Certified correlations of the spin-(1, ½) Ising chain with a field along z

Each cell n ∈ ℤ has spins aₙ and bₙ of lengths 1 and ½ (ħ = 1), and

H = Σₙ [aˣₙbˣₙ + bˣₙaˣₙ₊₁ − 0.75 (aᶻₙ + bᶻₙ)].

Bound the mean of O = aᶻₙ, averaged over n, in every ground state, and then other correlations.

Bounds, including those on probabilities, are rounded outwards (lower ones down, upper ones up). Widths and probabilities come from the printed bounds.

The spectrum of O runs from −1 to 1. A matrix-product state of bond dimension χ = 32 has energy at most U = −1.3492 per cell. A ground state of H is a trial state for H + tΣₙO, so if that operator's energy is at least L(t), then t⟨O⟩ ≥ L(t) − U.

For t = 0.25, that operator is the sum of the translates of

K = aˣ₁bˣ₁ + bˣ₁aˣ₂ − 0.25 aᶻ₁ − 0.25 aᶻ₂ − 0.75 bᶻ₁.

The sectors of K begin at −1.217 for even parity under Π(−1)^(s − m) and −1.184 for odd. So ⟨O⟩ ≥ (−1.217 + 1.3492)/0.25 ≥ 0.528.

For t = −0.5, take

K = 0.5 aˣ₁bˣ₁ + 0.5 aˣ₂bˣ₂ + bˣ₁aˣ₂ − 0.25 aᶻ₁ − aᶻ₂ − 0.75 bᶻ₁.

The sectors of K begin at −1.786 for even parity and −1.786 for odd. So ⟨O⟩ ≤ (−1.786 + 1.3492)/(−0.5) ≤ 0.874.

Averaged over translations, any state's density matrix on the consecutive sites a₁, b₁, a₂, b₂, a₃, b₃ (written a₁…b₃) has equal marginals on its first and last four spins. Minimizing the energy over all such matrices, at round values of t picked with hindsight from the optimization below, gives:

t | L(t) | ⟨O⟩
−0.5 | −1.773 | ≤ 0.848
−0.2 | −1.5133 | ≤ 0.821
−0.1 | −1.4331 | ≤ 0.839
0.1 | −1.2892 | ≥ 0.600
0.2 | −1.2283 | ≥ 0.604
0.5 | −1.103 | ≥ 0.492

With t optimized for each side, and shown rounded, the interval closes as follows. Each row rests on separate certificates, which are not printed. Widths are fractions of the operator's spectral range.

best cluster tried of each length, by L(0) | L(0) | best t (lower, upper) | ⟨O⟩ | width | time
a₁b₁a₂ | −1.392 | 0.3049, −0.82 | 0.537 to 0.934 | 20% | 0.04 s
a₁…b₂ | −1.371 | 0.233, −0.386 | 0.566 to 0.870 | 15% | 0.07 s
a₁…a₃ | −1.362 | 0.177, −0.257 | 0.596 to 0.844 | 12% | 0.2 s
a₁…b₃ | −1.3579 | 0.148, −0.194 | 0.610 to 0.821 | 11% | 0.8 s

Without any U, a₁…b₃ allows −1 to 1; with U = −1.335 (χ = 1), 0.536 to 0.873.

The same method bounds other means. The last two columns, from the density matrix that gives L(0) and from the trial state, are uncertified.

operator | spectral range | proved on a₁…b₃ | width | at L(0) | trial state
aˣₙbˣₙ | 1 | −0.361 to −0.233 | 13% | −0.301 | −0.316
aᶻₙ | 2 | 0.610 to 0.821 | 11% | 0.722 | 0.693
bᶻₙ | 1 | 0.206 to 0.355 | 15% | 0.284 | 0.264
(aᶻₙ)² | 1 | 0.688 to 0.850 | 16% | 0.773 | 0.749
aᶻₙbᶻₙ | 1 | 0.160 to 0.333 | 17% | 0.248 | 0.216
aʸₙbʸₙ | 1 | 0.016 to 0.122 | 11% | 0.070 | 0.052
aˣₙaˣₙ₊₁ | 2 | 0.308 to 0.626 | 16% | 0.473 | 0.504
aᶻₙaᶻₙ₊₁ | 2 | 0.384 to 0.687 | 15% | 0.539 | 0.490
aʸₙaʸₙ₊₁ | 2 | −0.081 to 0.033 | 5.7% | −0.027 | −0.011

These averages over n have consequences. The spin aₙ has z component 0 with mean probability 15.0 to 31.2%. The sign of ⟨aʸₙaʸₙ₊₁⟩ stays open.